H₅⁴⁺ as an even chain of five, lowest δ state: a lower bound from the local energy, built term by term

An electron moves around these fixed nuclei, with positions (x, y, z) in bohr:
  1: charge 1 at (0, 0, −14)
  2: charge 1 at (0, 0, −7)
  3: charge 1 at (0, 0, 0)
  4: charge 1 at (0, 0, 7)
  5: charge 1 at (0, 0, 14)
E is the lowest level that is odd in x and y. In atomic units, without the constant repulsion between the nuclei, H = −∇²/2 + V, where V is the sum over the nuclei of −(charge)/(distance from the nucleus). The lowest such state is χ = xy times a positive function, as it has no nodes beyond those that its symmetry forces. Since ∇²χ = 0, ∇²(χf) = χΔf, where Δf = ∇²f + 2∇χ·∇f/χ.
A variational calculation with many Gaussians gives E ≈ −0.4038 (computed). The task is to prove a lower bound without a basis set.

Terms that are alike share a coefficient, and are written as sums:
  Σ is over all the nuclei
  Σ_A is over nuclei 1 and 5
  Σ_B is over nuclei 2 and 4
  Σ_C is over nucleus 3
  Σ_K is over the pairs (1, 2) and (5, 4), 7.0 apart
  Σ_L is over the pairs (2, 3) and (4, 3), 7.0 apart
Inside a sum, a is the electron's distance from the first nucleus and b from the second. So |∇a| = 1 and Δa = 6/a, and c = ∇a·∇b is the cosine of the angle between the directions to the two nuclei. Also r² = x² + y² + z².

The local energy of φ = χ exp(−S) is
  W = Hφ/φ = V + ΔS/2 − |∇S|²/2.
For any state ψ of this symmetry, integration by parts gives ⟨ψ|H − W|ψ⟩ = ∫|∇ψ − ψ∇φ/φ|²/2 ≥ 0, so E ≥ inf W (Barta's inequality). Here S must be finite inside the region. It may have cusps, but no kink across a surface, which would add a delta function to W. W is concave in the coefficients of S, so optimizing them is a convex problem with one constraint for each configuration, and only a few constraints are active. Adding a multiple of f to S changes W at the rate Δf/2 − ∇S·∇f. It can raise the best bound by at most its coefficient times the sum of these rates, weighted by the active constraints' Lagrange multipliers. Limits are for ε → 0⁺. Where W diverges, the constraint is that its leading coefficient is not negative, and the rates are those of that coefficient. The rates use the printed coefficients. Multipliers and optimized values are only computed. The multipliers add up to 1, apart from those where W diverges, and negligible ones are left out. “Proved” means that W ≥ the bound was verified for all configurations by interval arithmetic on boxes, with 1/r as a coordinate far away, and with each pole bounded through its coefficient. Proved bounds are rounded down, and the gaps and their percentages come from the bounds and E as printed.

Start with S = α Σ_A(a) + β Σ_B(a) + γ Σ_C(a), a product of orbitals on all the nuclei. W's poles at the nuclei must not be negative, so α ≥ 1/3, β ≥ 1/3 and γ ≥ 1/3. But far away all the ∇a are parallel, so |∇S|² tends to at least 25/9, and the best bound is only −25/18. S needs each cusp only near its own nucleus.

Each new term comes from a scan of simple ones, with additive constants sized from the variational calculation. Every candidate in turn is added, with all the coefficients roughly optimized, and one is picked by how close its bound comes to the computed E, with a penalty for a long formula. The other candidates shown are sampled afterwards, favouring those that gain, but leaving out any that beat it or nearly tie. Pairs of the candidates shown are tried too, though some may be skipped. A pair is kept only if it looks clearly better than those tried that include the term picked and have no tiny coefficient. The search also tries dropping a term that it added earlier, or changing any additive constant in it. These tries are reported only when they are adopted.

Round 1. About 170 candidates are tried for a term δf, including these:
  f = ln(Σ(a)), for which, with m for the sum, ∇m = Σ((1)∇a), Δm = Σ(6/a) and Δf = Δm/m − |∇m|²/m².
  f = Σ_B(a²/(20 + a)), Δf = Σ_B(14/(20 + a) − 10a/(20 + a)² + 2a²/(20 + a)³).
  f = Σ_L(b/(2 + a)), Δf = Σ_L(6/(b(2 + a)) − 6b/(a(2 + a)²) − 2c/(2 + a)² + 2b/(2 + a)³).
  f = 1/Σ(a), for which, with m for the sum, ∇m = Σ((1)∇a), Δm = Σ(6/a) and Δf = 2|∇m|²/m³ − Δm/m².
  f = ln(Σ_A(exp(−0.25a)) + Σ_B(exp(−0.25a)) + 1.5 Σ_C(exp(−0.25a))).
  f = Σ_C(√(100 + a²)), Δf = Σ_C(7/√(100 + a²) − a²/((100 + a²)√(100 + a²))).
  f = Σ_K((a − b)²/(a + b)²), Δf = Σ_K(12(a − b)/(a(a + b)²) − 12(a − b)/(b(a + b)²) + 4(1 − c)/(a + b)² − 12(a − b)²/(a(a + b)³) − 12(a − b)²/(b(a + b)³) + 12(1 + c)(a − b)²/(a + b)⁴).
With all the coefficients optimized again:
  f | best δ | bound
  ln(Σ(a)) | 33 | −0.5748
  Σ_B(a²/(20 + a)) | −0.81 | −0.4176
  Σ_L(b/(2 + a)) | −1.0 | −0.5943
  1/Σ(a) | −1300 | −0.4924
  ln(Σ_A(exp(−0.25a)) + Σ_B(exp(−0.25a)) + 1.5 Σ_C(exp(−0.25a))) | −1.5 | −0.4061
  Σ_C(√(100 + a²)) | −1.3 | −0.4353
  Σ_K((a − b)²/(a + b)²) | −1.5 | −0.5882
Keep ln(Σ_A(exp(−0.25a)) + Σ_B(exp(−0.25a)) + 1.5 Σ_C(exp(−0.25a))), so that S = α Σ_A(a) + β Σ_B(a) + γ Σ_C(a) + δ ln(Σ_A(exp(−0.25a)) + Σ_B(exp(−0.25a)) + 1.5 Σ_C(exp(−0.25a))).
With δ = −1.54, γ = 0.04, β = 0.097 and α = 0.0795, E ≥ −0.4062 is proved, which leaves a gap of 0.0024 to the computed E.
At the optimum, the active constraints are:
  (1) (5.2, 0, 0), 5.2 from nucleus 3: multiplier 0.82
  (2) (4, 0, 7), 4.0 from nucleus 4: multiplier 0.12
  (3) (0, 0, 19), 5.0 from nucleus 5: multiplier 0.06

Round 2. About 140 candidates are tried for a term ηf, including these:
  f = ln(Σ_A(exp(−0.3a)) + 1.5 Σ_B(exp(−0.3a)) + Σ_C(exp(−0.3a))).
  f = Σ_B(√(100 + a²)), Δf = Σ_B(7/√(100 + a²) − a²/((100 + a²)√(100 + a²))).
  f = 1/Σ(1/(10 + a)), for which, with m for the sum, ∇m = Σ((−1/(10 + a)²)∇a), Δm = Σ(2/(10 + a)³ − 6/(a(10 + a)²)) and Δf = 2|∇m|²/m³ − Δm/m².
  f = ln(Σ_A(exp(−0.15a)) + Σ_B(exp(−0.15a)) + 0.5 Σ_C(exp(−0.15a))).
  f = ln(Σ_A(exp(−0.3a)) + 2 Σ_B(exp(−0.3a)) + Σ_C(exp(−0.3a))).
  f = √(100 + r²), Δf = 7/√(100 + r²) − r²/((100 + r²)√(100 + r²)).
  f = Σ_L(a/(5 + b)), Δf = Σ_L(6/(a(5 + b)) − 6a/(b(5 + b)²) − 2c/(5 + b)² + 2a/(5 + b)³).
With all the coefficients optimized again:
  f | rates at (1), (2), (3) | weighted sum | best η | bound
  ln(Σ_A(exp(−0.3a)) + 1.5 Σ_B(exp(−0.3a)) + Σ_C(exp(−0.3a))) | 0.0067, −0.052, 0.071 | 0.0035 | 0.15 | −0.40583
  Σ_B(√(100 + a²)) | 0.082, 0.064, −1.0 | 0.015 | 0.10 | −0.40484
  1/Σ(1/(10 + a)) | 0.00052, 0.022, −0.091 | −0.0024 | −0.37 | −0.40547
  ln(Σ_A(exp(−0.15a)) + Σ_B(exp(−0.15a)) + 0.5 Σ_C(exp(−0.15a))) | 0.0019, −0.022, 0.045 | 0.0016 | 0.38 | −0.40588
  ln(Σ_A(exp(−0.3a)) + 2 Σ_B(exp(−0.3a)) + Σ_C(exp(−0.3a))) | 0.0087, −0.056, 0.076 | 0.0050 | 0.097 | −0.40583
  √(100 + r²) | 0.058, 0.0070, −0.54 | 0.016 | 0.11 | −0.40516
  Σ_L(a/(5 + b)) | 0.0024, 0.015, −0.0094 | 0.0032 | 0.037 | −0.40599
Keep Σ_B(√(100 + a²)), so that S = α Σ_A(a) + β Σ_B(a) + γ Σ_C(a) + δ ln(Σ_A(exp(−0.25a)) + Σ_B(exp(−0.25a)) + 1.5 Σ_C(exp(−0.25a))) + η Σ_B(√(100 + a²)).
With η = 0.1, δ = −1.807, γ = −0.018, β = 0.0674 and α = 0.0234, E ≥ −0.40487 is proved, which leaves a gap of 0.0011.
At the optimum, the active constraints are:
  (1) (6.6, 0, 3.7), 7.4 from nucleus 4: multiplier 0.43
  (2) (3.6, 0, 2.4), 4.3 from nucleus 3: multiplier 0.37
  (3) (4.4, 0, 7.7), 4.5 from nucleus 4: multiplier 0.13
  (4) (9, 0, 0), 9.0 from nucleus 3: multiplier 0.04
  (5) (0, 0, 21), 7.0 from nucleus 5: multiplier 0.03

Round 3. About 120 candidates are tried for a term ζf, including these:
  f = Σ_A(ln(30 + a²)), Δf = Σ_A(14/(30 + a²) − 4a²/(30 + a²)²).
  f = ln(2 Σ_A(exp(−0.4a)) + Σ_B(exp(−0.4a)) + Σ_C(exp(−0.4a))).
  f = Σ_C(ln(2 + a)), Δf = Σ_C(6/(a(2 + a)) − 1/(2 + a)²).
  f = Σ_K(ln(10 + (a − b)²)), Δf = Σ_K(12(a − b)/(a(10 + (a − b)²)) − 12(a − b)/(b(10 + (a − b)²)) + 4(1 − c)/(10 + (a − b)²) + 8(a − b)²(c − 1)/(10 + (a − b)²)²).
  f = Σ_L((a − b)³), Δf = Σ_L(−18a²/b + 66a + 18b²/a − 66b − 12ac + 12bc).
One more from the sample is left out, because its weighted sum of rates is unreliable.
With all the coefficients optimized again:
  f | rates at (1), (2), (3), (4), (5) | weighted sum | best ζ | bound
  Σ_A(ln(30 + a²)) | −0.015, 0.022, 0.029, −0.040, −0.11 | 0.00056 | 0.24 | −0.40476
  ln(2 Σ_A(exp(−0.4a)) + Σ_B(exp(−0.4a)) + Σ_C(exp(−0.4a))) | 0.059, −0.070, −0.038, 0.12, 0.15 | 0.0038 | 0.12 | −0.40475
  Σ_C(ln(2 + a)) | −0.0203, 0.0315, −0.0131, −0.0308, −0.0291 | −0.00088 | no gain (meaning under about 1% of what is left to gain)
  Σ_K(ln(10 + (a − b)²)) | 0.021, −0.045, 0.036, 0.038, −0.056 | −0.0031 | −0.069 | −0.40471
  Σ_L((a − b)³) | 3.2, −7.5, −1.9, 8.2, 5.3 | −1.2 | no gain
Keep Σ_K(ln(10 + (a − b)²)), so that S = α Σ_A(a) + β Σ_B(a) + γ Σ_C(a) + δ ln(Σ_A(exp(−0.25a)) + Σ_B(exp(−0.25a)) + 1.5 Σ_C(exp(−0.25a))) + η Σ_B(√(100 + a²)) + ζ Σ_K(ln(10 + (a − b)²)).
With ζ = −0.07, η = 0.07, δ = −1.7, γ = 0.006, β = 0.047 and α = 0.0768, E ≥ −0.40473 is proved, which leaves a gap of 0.00093.
At the optimum, the active constraints are:
  (1) (4.3, 0, 2.2), 4.8 from nucleus 3: multiplier 0.59
  (2) (8.4, 0, 0), 8.4 from nucleus 3: multiplier 0.21
  (3) (4.3, 0, 8.4), 4.5 from nucleus 4: multiplier 0.16
  (4) (0, 0, 22), 8.0 from nucleus 5: multiplier 0.04

Round 4. About 120 candidates are tried for a term κf, including these:
  f = ln(2 Σ_A(exp(−0.25a)) + Σ_B(exp(−0.25a)) + Σ_C(exp(−0.25a))).
  f = ln(Σ(exp(−0.4a))), for which, with m for the sum, ∇m = Σ((−0.4 exp(−0.4a))∇a), Δm = Σ((0.16 − 2.4/a) exp(−0.4a)) and Δf = Δm/m − |∇m|²/m².
  f = ln(Σ(1/(50 + a²))), for which, with m for the sum, ∇m = Σ((−2a/(50 + a²)²)∇a), Δm = Σ(8a²/(50 + a²)³ − 14/(50 + a²)²) and Δf = Δm/m − |∇m|²/m².
  f = ln(Σ_A(exp(−0.25a)) + 2 Σ_B(exp(−0.25a)) + Σ_C(exp(−0.25a))).
  f = ln(1.5 Σ_A(exp(−0.4a)) + Σ_B(exp(−0.4a)) + Σ_C(exp(−0.4a))).
One more from the sample is left out, because its weighted sum of rates is unreliable.
With all the coefficients optimized again:
  f | rates at (1), (2), (3), (4) | weighted sum | best κ | bound
  ln(2 Σ_A(exp(−0.25a)) + Σ_B(exp(−0.25a)) + Σ_C(exp(−0.25a))) | −0.0207, 0.0628, −0.0283, 0.111 | 0.00089 | no gain
  ln(Σ(exp(−0.4a))) | −0.0342, 0.108, −0.0341, 0.176 | 0.0041 | 0.079 | −0.40450
  ln(Σ(1/(50 + a²))) | −0.0144, 0.0309, −0.0105, 0.0606 | −0.0013 | −0.084 | −0.40461
  ln(Σ_A(exp(−0.25a)) + 2 Σ_B(exp(−0.25a)) + Σ_C(exp(−0.25a))) | −0.022, 0.063, −0.022, 0.12 | 0.0015 | 0.037 | −0.40469
  ln(1.5 Σ_A(exp(−0.4a)) + Σ_B(exp(−0.4a)) + Σ_C(exp(−0.4a))) | −0.033, 0.11, −0.038, 0.17 | 0.0044 | 0.097 | −0.40449
Keep ln(1.5 Σ_A(exp(−0.4a)) + Σ_B(exp(−0.4a)) + Σ_C(exp(−0.4a))), so that S = α Σ_A(a) + β Σ_B(a) + γ Σ_C(a) + δ ln(Σ_A(exp(−0.25a)) + Σ_B(exp(−0.25a)) + 1.5 Σ_C(exp(−0.25a))) + η Σ_B(√(100 + a²)) + ζ Σ_K(ln(10 + (a − b)²)) + κ ln(1.5 Σ_A(exp(−0.4a)) + Σ_B(exp(−0.4a)) + Σ_C(exp(−0.4a))).
With κ = 0.1, ζ = −0.09, η = 0.07, δ = −1.91, γ = 0.002, β = 0.0325 and α = 0.0894, E ≥ −0.40452 is proved, which leaves a gap of 0.00072.
At the optimum, the active constraints are:
  (1) (6.2, 0, 6.5), 6.2 from nucleus 4: multiplier 0.45
  (2) (3.5, 0, 3.3), 4.8 from nucleus 3: multiplier 0.28
  (3) (4.6, 0, 0), 4.6 from nucleus 3: multiplier 0.22
  (4) (0, 0, 23), 9.0 from nucleus 5: multiplier 0.03
  (5) (10, 0, 0), 10 from nucleus 3: multiplier 0.02

Round 5. About 110 candidates are tried for a term νf, including these:
  f = Σ_C(1/(100 + a²)), Δf = Σ_C(8a²/(100 + a²)³ − 14/(100 + a²)²).
  f = Σ_K(1/(30 + ab)), Δf = Σ_K(−6a/(b(30 + ab)²) − 6b/(a(30 + ab)²) − 2c/(30 + ab)² + 2a²/(30 + ab)³ + 2b²/(30 + ab)³ + 4abc/(30 + ab)³).
  f = ln(30 + r²), Δf = 14/(30 + r²) − 4r²/(30 + r²)².
  f = Σ_K((a − b)²), Δf = Σ_K(28 − 12a/b − 12b/a − 4c).
  f = ln(0.7 Σ_A(exp(−0.6a)) + Σ_B(exp(−0.6a)) + Σ_C(exp(−0.6a))).
  f = z²/(100 + r²), Δf = 2/(100 + r²) − 22z²/(100 + r²)² + 8r²z²/(100 + r²)³.
With all the coefficients optimized again:
  f | rates at (1), (2), (3), (4), (5) | weighted sum | best ν | bound
  Σ_C(1/(100 + a²)) | 0.000118, −0.000175, −0.000111, 0.0000849, 0.000198 | −0.000014 | −8.2 | −0.40440
  Σ_K(1/(30 + ab)) | 0.00028, −0.00042, 0.000077, 0.00056, 0.00034 | 0.000049 | 1.2 | −0.40445
  ln(30 + r²) | −0.032, 0.048, 0.029, −0.057, −0.057 | 0.0026 | 0.036 | −0.40439
  Σ_K((a − b)²) | 1.63, −2.35, −0.735, −2.31, 1.88 | −0.12 | −0.00017 | −0.40448
  ln(0.7 Σ_A(exp(−0.6a)) + Σ_B(exp(−0.6a)) + Σ_C(exp(−0.6a))) | 0.063, −0.093, −0.053, 0.29, 0.22 | 0.0038 | no gain
  z²/(100 + r²) | −0.0070, −0.0025, 0.0083, −0.018, 0.0050 | −0.0025 | −0.015 | −0.40446
Some of their pairs, including the one that looked best, as νf + τg:
  f | g | best ν, τ | bound
  Σ_K(1/(30 + ab)) | z²/(100 + r²) | 2.1, 0.018 | −0.40444
  ln(0.7 Σ_A(exp(−0.6a)) + Σ_B(exp(−0.6a)) + Σ_C(exp(−0.6a))) | z²/(100 + r²) | −0.12, −0.45 | −0.40423
  Σ_K(1/(30 + ab)) | ln(0.7 Σ_A(exp(−0.6a)) + Σ_B(exp(−0.6a)) + Σ_C(exp(−0.6a))) | 3.6, −0.015 | −0.40439
  Σ_K(1/(30 + ab)) | ln(30 + r²) | 0.51, 0.033 | −0.40438
Keep ln(0.7 Σ_A(exp(−0.6a)) + Σ_B(exp(−0.6a)) + Σ_C(exp(−0.6a))) and z²/(100 + r²), so that S = α Σ_A(a) + β Σ_B(a) + γ Σ_C(a) + δ ln(Σ_A(exp(−0.25a)) + Σ_B(exp(−0.25a)) + 1.5 Σ_C(exp(−0.25a))) + η Σ_B(√(100 + a²)) + ζ Σ_K(ln(10 + (a − b)²)) + κ ln(1.5 Σ_A(exp(−0.4a)) + Σ_B(exp(−0.4a)) + Σ_C(exp(−0.4a))) + ν ln(0.7 Σ_A(exp(−0.6a)) + Σ_B(exp(−0.6a)) + Σ_C(exp(−0.6a))) + τz²/(100 + r²).
With τ = −0.45, ν = −0.12, κ = 0.62, ζ = 0, η = 0.126, δ = −2.58, γ = −0.0224, β = 0.0519 and α = 0.0056, E ≥ −0.40425 is proved, which leaves a gap of 0.00045.
At the optimum, the active constraints are:
  (1) (7.4, 0, 3.3), 8.1 from nucleus 3: multiplier 0.51
  (2) (4, 0, 4), 5.0 from nucleus 4: multiplier 0.22
  (3) (3.3, 0, 0), 3.3 from nucleus 3: multiplier 0.17
  (4) (3.4, 0, 7.1), 3.4 from nucleus 4: multiplier 0.08
  (5) (4, 0, 10), 5.0 from nucleus 4: multiplier 0.02

Round 6. The term Σ_K(ln(10 + (a − b)²)) now adds little, as the others alone can reach −0.40423.
Drop it, so that S = α Σ_A(a) + β Σ_B(a) + γ Σ_C(a) + δ ln(Σ_A(exp(−0.25a)) + Σ_B(exp(−0.25a)) + 1.5 Σ_C(exp(−0.25a))) + η Σ_B(√(100 + a²)) + κ ln(1.5 Σ_A(exp(−0.4a)) + Σ_B(exp(−0.4a)) + Σ_C(exp(−0.4a))) + ν ln(0.7 Σ_A(exp(−0.6a)) + Σ_B(exp(−0.6a)) + Σ_C(exp(−0.6a))) + τz²/(100 + r²).
With τ = −0.45, ν = −0.12, κ = 0.62, η = 0.126, δ = −2.58, γ = −0.0224, β = 0.0519 and α = 0.0056, E ≥ −0.40425 is proved, which leaves a gap of 0.00045.
At the optimum, the active constraints are:
  (1) (7.5, 0, 3.3), 8.2 from nucleus 3: multiplier 0.5
  (2) (4, 0, 4), 5.0 from nucleus 4: multiplier 0.23
  (3) (3.3, 0, 0), 3.3 from nucleus 3: multiplier 0.17
  (4) (3.4, 0, 7.1), 3.4 from nucleus 4: multiplier 0.08
  (5) (4, 0, 9), 4.5 from nucleus 4: multiplier 0.02

Round 7. About 90 candidates are tried for a term ζf, including these:
  f = ln(Σ(1/(200 + a²))), for which, with m for the sum, ∇m = Σ((−2a/(200 + a²)²)∇a), Δm = Σ(8a²/(200 + a²)³ − 14/(200 + a²)²) and Δf = Δm/m − |∇m|²/m².
  f = Σ_K((a − b)²).
  f = Σ_K(a/(a + b)), Δf = Σ_K(6/(a(a + b)) − 2(4 + c)/(a + b)² − 6a/(b(a + b)²) + 4a(1 + c)/(a + b)³).
  f = ln(Σ_A(exp(−0.6a)) + 2 Σ_B(exp(−0.6a)) + Σ_C(exp(−0.6a))).
  f = Σ_K((a − b)²/(a + b)²).
  f = z²/√(10 + r²), Δf = −11z²/((10 + r²)√(10 + r²)) + 3r²z²/((10 + r²)²√(10 + r²)) + 2/√(10 + r²).
The rates are left out, because not all their weighted sums are reliable.
With all the coefficients optimized again:
  f | best ζ | bound
  ln(Σ(1/(200 + a²))) | 0.21 | −0.404200
  Σ_K((a − b)²) | 0.00054 | −0.404174
  Σ_K(a/(a + b)) | no gain
  ln(Σ_A(exp(−0.6a)) + 2 Σ_B(exp(−0.6a)) + Σ_C(exp(−0.6a))) | −0.019 | −0.404163
  Σ_K((a − b)²/(a + b)²) | 0.029 | −0.404203
  z²/√(10 + r²) | 0.011 | −0.404155
Keep z²/√(10 + r²), so that S = α Σ_A(a) + β Σ_B(a) + γ Σ_C(a) + δ ln(Σ_A(exp(−0.25a)) + Σ_B(exp(−0.25a)) + 1.5 Σ_C(exp(−0.25a))) + η Σ_B(√(100 + a²)) + κ ln(1.5 Σ_A(exp(−0.4a)) + Σ_B(exp(−0.4a)) + Σ_C(exp(−0.4a))) + ν ln(0.7 Σ_A(exp(−0.6a)) + Σ_B(exp(−0.6a)) + Σ_C(exp(−0.6a))) + τz²/(100 + r²) + ζz²/√(10 + r²).
With ζ = 0.01, τ = −0.62, ν = −0.108, κ = 0.6, η = 0.12, δ = −2.57, γ = −0.0224, β = 0.0571 and α = 0.0058, E ≥ −0.40417 is proved, which leaves a gap of 0.00037.

In all, S = 0.0058 Σ_A(a) + 0.0571 Σ_B(a) − 0.0224 Σ_C(a) − 2.57 ln(Σ_A(exp(−0.25a)) + Σ_B(exp(−0.25a)) + 1.5 Σ_C(exp(−0.25a))) + 0.12 Σ_B(√(100 + a²)) + 0.6 ln(1.5 Σ_A(exp(−0.4a)) + Σ_B(exp(−0.4a)) + Σ_C(exp(−0.4a))) − 0.108 ln(0.7 Σ_A(exp(−0.6a)) + Σ_B(exp(−0.6a)) + Σ_C(exp(−0.6a))) − 0.62z²/(100 + r²) + 0.01z²/√(10 + r²)
gives E ≥ −0.40417. The gap is 0.092% of the binding energy, −E.